How a Zeeman field on C4 polarizes the rest of NH₂CHCHCHCHCHNH

C₅H₈N₂ is the planar all-trans zigzag NH₂–CH–CH–CH–CH–CH–NH, numbered 1 to 7 in that order. Its chain bonds lie in the yz plane at ±30° to +y, with the even atoms towards +z, and all its angles are 120°, with the zigzag continued by the H on N7. It has N1–C2 = 1.37, C2–C3 = 1.37, C3–C4 = 1.44, C4–C5 = 1.37, C5–C6 = 1.45, C6–N7 = 1.28, N–H = 1.01 and C–H = 1.09 Å. Ĥ is the Coulomb Hamiltonian of 8 π electrons (44 more are frozen) in 7 orbitals: π₁² π₂² π₃² π₄² of Hartree–Fock (RHF) in cc-pVDZ, and the 3 virtual π combinations closest to the STO-3G space. Its rounded integrals define a finite-basis problem, not the continuum one. Energies are in Eh, with totals counted from E(RHF) = −302.859 Eh. The Fock levels are π₁ −0.515 (52% on N1), π₂ −0.459 (32% on C6), π₃ −0.382, π₄ −0.260 (27% on C5), π₅ 0.186 (25% on C4), π₆ 0.323 (27% on C6) and π₇ 0.421. Percentages are uncertified weights of orbitals on atoms and, below, of vectors in excitations i → a of the RHF determinant (only the largest are listed).

ψ is the lowest of 490 ¹A′ states (in Cs), with energy E₀. Let O_b be the π spin S_z on atom b, in Löwdin-orthogonalized projections of the valence STO-3G functions. Adding −εO_a to Ĥ, where a is C4, changes ⟨O_b⟩ by εR_b to first order. Bound R_b, first when b is N1. Bounds are rounded outwards. Widths are taken from the printed bounds; other table entries, intermediate steps and diagnostics use unrounded values.

As an exception, the self-response's ratio to the uncoupled one comes from the printed numbers. Its range is rounded outwards.

R_b = 2⟨f|K⁻¹|g⟩, where K = Ĥ − E₀, and f and g are O_aψ and O_bψ, both triplets. An untimed diagonalization, then verified, supplies ψ and the gap in K ⪰ Δ for each symmetry in which f has a part:
symmetry | states | lowest state | Δ | f consists of | ‖f‖ | ‖g‖ | ⟨f, g⟩
³A′ | 588 | 73% π₄ → π₅ | 0.150 | 20% π₃ → π₅ and 20% π₃ → π₇ | 0.4036 | 0.1977 | 0.0013

For any x and y, with residuals r = f − Kx and s = g − Ky, J = ⟨f, y⟩ + ⟨x, s⟩ is off by ⟨r|K⁻¹|s⟩. As ‖2K⁻¹ − 1/Δ‖ ≤ 1/Δ, R_b lies in 2J + (⟨r, s⟩ ± ‖r‖‖s‖)/Δ (Barnsley–Robinson). With x = y = 0 this is (0.001345 ± 0.4036×0.1977)/0.150 ≈ [−0.53, 0.55]. Taking x = f/ω, with f's mean excitation energy ω = 0.271, and y likewise, gives 0.0182 + (0.002272 ± 0.1973×0.04987)/0.150 ≈ [−0.04, 0.10]. Later rows make J stationary in larger spaces: the span of O_cψ over all atoms c, or excitations of the determinant. Widths are relative to the uncertified R_b = 0.0532.
x and y | dimension | ms | 2J | centre shift | ± | R_b | relative width | R_a
x = y = 0 | 0 | 2 | 0 | 0.009 | 0.532 | [−0.53, 0.55] | 2030% | [0.00, 2.18]
x ∝ f, y ∝ g | 1 | 3 | 0.018 | 0.015 | 0.066 | [−0.04, 0.10] | 263% | [1.20, 1.73]
span of all O_cψ | 6 | 3 | 0.0549 | −0.0026 | 0.0148 | [0.037, 0.068] | 58% | [1.42, 1.53]
singles | 12 | 5 | 0.033 | 0.046 | 0.38 | [−0.31, 0.46] | 1450% | [1.03, 3.11]
up to doubles | 96 | 6 | 0.031 | 0.053 | 0.362 | [−0.28, 0.45] | 1370% | [1.10, 3.12]
up to triples | 312 | 7 | 0.0526 | 0.0037 | 0.029 | [0.027, 0.086] | 111% | [1.43, 1.62]
up to quadruples | 510 | 13 | 0.0524 | 0.0047 | 0.0196 | [0.037, 0.077] | 75% | [1.43, 1.57]
up to quintuples | 582 | 19 | 0.0532011 | −0.0000186 | 0.0000411 | [0.053141, 0.053224] | 0.16% | [1.450188, 1.450267]

2J is no bound off the diagonal: it is too high in the row 'span of all O_cψ' and too low in 'x ∝ f, y ∝ g'. The 6 vectors made from the correlated ψ give an interval 24 times narrower than the 96 excitations of the determinant.

For all atoms, beside the uncertified sum over uncoupled RHF orbitals:
b | bonds from C4 | ⟨f, g⟩ | uncoupled | x ∝ f, y ∝ g | span of all O_cψ | up to quintuples | first of all the trial spaces to fix the sign
C4 | 0 | 0.1629 | 0.371 | [1.20, 1.73] | [1.42, 1.53] | [1.450188, 1.450267] | x ∝ f, y ∝ g
C3 | 1 | −0.0272 | −0.035 | [−0.48, −0.02] | [−0.289, −0.202] | [−0.23984, −0.23971] | x ∝ f, y ∝ g
C5 | 1 | −0.1338 | −0.285 | [−1.57, −1.01] | [−1.393, −1.295] | [−1.324683, −1.324607] | x ∝ f, y ∝ g
C2 | 2 | 0.0103 | 0.006 | [−0.01, 0.47] | [0.241, 0.324] | [0.27998, 0.28021] | span of all O_cψ
C6 | 2 | 0.0088 | −0.001 | [−0.03, 0.43] | [0.185, 0.265] | [0.225087, 0.225117] | span of all O_cψ
N1 | 3 | 0.0013 | −0.002 | [−0.04, 0.10] | [0.037, 0.068] | [0.053141, 0.053224] | span of all O_cψ
N7 | 3 | −0.0223 | −0.055 | [−0.56, −0.25] | [−0.483, −0.409] | [−0.444206, −0.444171] | x ∝ f, y ∝ g

Alternation of the sign with the number of bonds provably fails at N1. The uncoupled estimate has the wrong sign at N1. By the best bounds on R_a, the self-response is 3.90 to 3.91 times the uncoupled one.